Barta's bound for the XXZ model on a 12-site fragment of the face-centred cubic lattice

For 12 spins 1/2, H = Σ (−SᵢˣSⱼˣ − SᵢʸSⱼʸ + 0.5 SᵢᶻSⱼᶻ) over 17 bonds: 1–2, 1–7, 2–7, 2–8, 3–5, 3–9, 4–5, 4–8, 4–9, 4–10, 5–9, 5–11, 6–11, 6–12, 8–9, 8–10, 11–12. Bound the lowest energy E with total Sᶻ = 0, and the step from E to the lowest energy with Sᶻ = 1.

Bounds are rounded outwards (lower ones down, upper ones up) unless marked “about”, and the stars' minima are rounded down. Errors and the step's range come from the printed bounds.

Every exchange element is −1/2, though the graph has odd loops, so E ≥ min Hψ/ψ for any ψ > 0 on the 924 configurations with 6 spins down. If a counts antiparallel bonds, ψ = 1 has Hψ/ψ = 2.125 − 0.75a. As a is at most 13 and averages 17×2×6×6/(12×11) = 102/11, −7.625 ≤ E ≤ −4.829.

Take ψ = tᵃ with t = 1.2. Exchanging an antiparallel bond's spins adds −½t^(the change in a) to the diagonal energy. The worst configuration at each a:
a | configurations | down spins of the worst | Hψ/ψ
13 | 10 | {1,2,5,6,9,10} | −1.125 − ½(2 + 4t⁻¹ + 7t⁻²) ≥ −6.223
12 | 74 | {1,5,6,7,9,10} | −0.875 − ½(2t + 3 + 2t⁻¹ + 5t⁻²) ≥ −6.145
11 | 186 | {1,2,4,5,6,9} | −0.625 − ½(t² + t + 6 + 3t⁻¹) ≥ −6.195
10 | 206 | {1,4,5,6,7,9} | −0.375 − ½(3t² + 3t + 3 + t⁻¹) ≥ −6.252
9 | 164 | {1,4,5,7,10,11} | −0.125 − ½(5t² + 4t) ≥ −6.125
8 | 98 | {1,3,4,5,6,9} | 0.125 − ½(t⁴ + t³ + 2t² + t + 2 + t⁻¹) ≥ −5.233
7 | 112 | {1,3,5,7,9,11} | 0.375 − ½(2t⁴ + t² + 4t) ≥ −4.819
6 | 40 | {1,3,4,5,7,9} | 0.625 − ½(t⁵ + t⁴ + 2t² + 2t) ≥ −4.296
5 | 30 | {1,2,3,5,7,9} | 0.875 − ½(2t³ + 3t²) ≥ −3.013
3 | 2 | {1,2,4,7,8,10} | 1.375 − ½(2t⁴ + t²) ≥ −1.419
2 | 2 | {3,4,5,8,9,10} | 1.625 − ½(2t⁵) ≥ −0.864
So E ≥ −6.252. Raising t worsens the row a = 10, and lowering it a = 13. Numerically, those values of a hold 24% and 6.3% of the true state's weight.

For comparison, a star of d bonds with Sᶻ = m has its lowest level at −Δ/4 − ½√((d+1)²/4 + (Δ² − 1)m²) if |m| ≤ (d − 1)/2, where Δ = 0.5 is the zz coupling. Its polarized states, at Δd/4, lie higher. H is half the sum of the stars of 2, 3 and 4 bonds around every site, with the minima −0.125 − ½√(1.5² − 0.75×0.5²), −0.125 − 4/4 and −0.125 − ½√(2.5² − 0.75×0.5²), so E ≥ ½(−6×0.844 − 2×1.125 − 4×1.357) = −6.371.

The eigenvector certifies −5.70923 ≤ E ≤ −5.70922. Barta's and Rayleigh's bounds, each optimized, with parameters counted after symmetry and errors relative to that upper end:
  tᵃ (1 parameter): −6.238 (9.3%) and −5.549 (2.8%)
  a factor per bond (8 parameters): −6.095 (6.8%) and −5.671 (0.67%)
  + pairs at distance 2 (15 parameters): −5.838 (2.3%) and −5.7015 (0.14%)
  + all pairs (21 parameters): −5.794 (1.5%) and −5.7053 (0.069%)
Rayleigh's best t is about 1.355, and at its unrounded value Barta's bound is about −7.4.

With 5 spins down, such functions give [−5.707, −5.6103]. So by them alone the step lies between −5.707 + 5.7053 = −0.0017 and −5.6103 + 5.794 = 0.1837, which doesn't even show its sign. That sector's eigenvector certifies [−5.61276, −5.61275], and the two eigenvectors narrow the difference to [0.09646, 0.09648].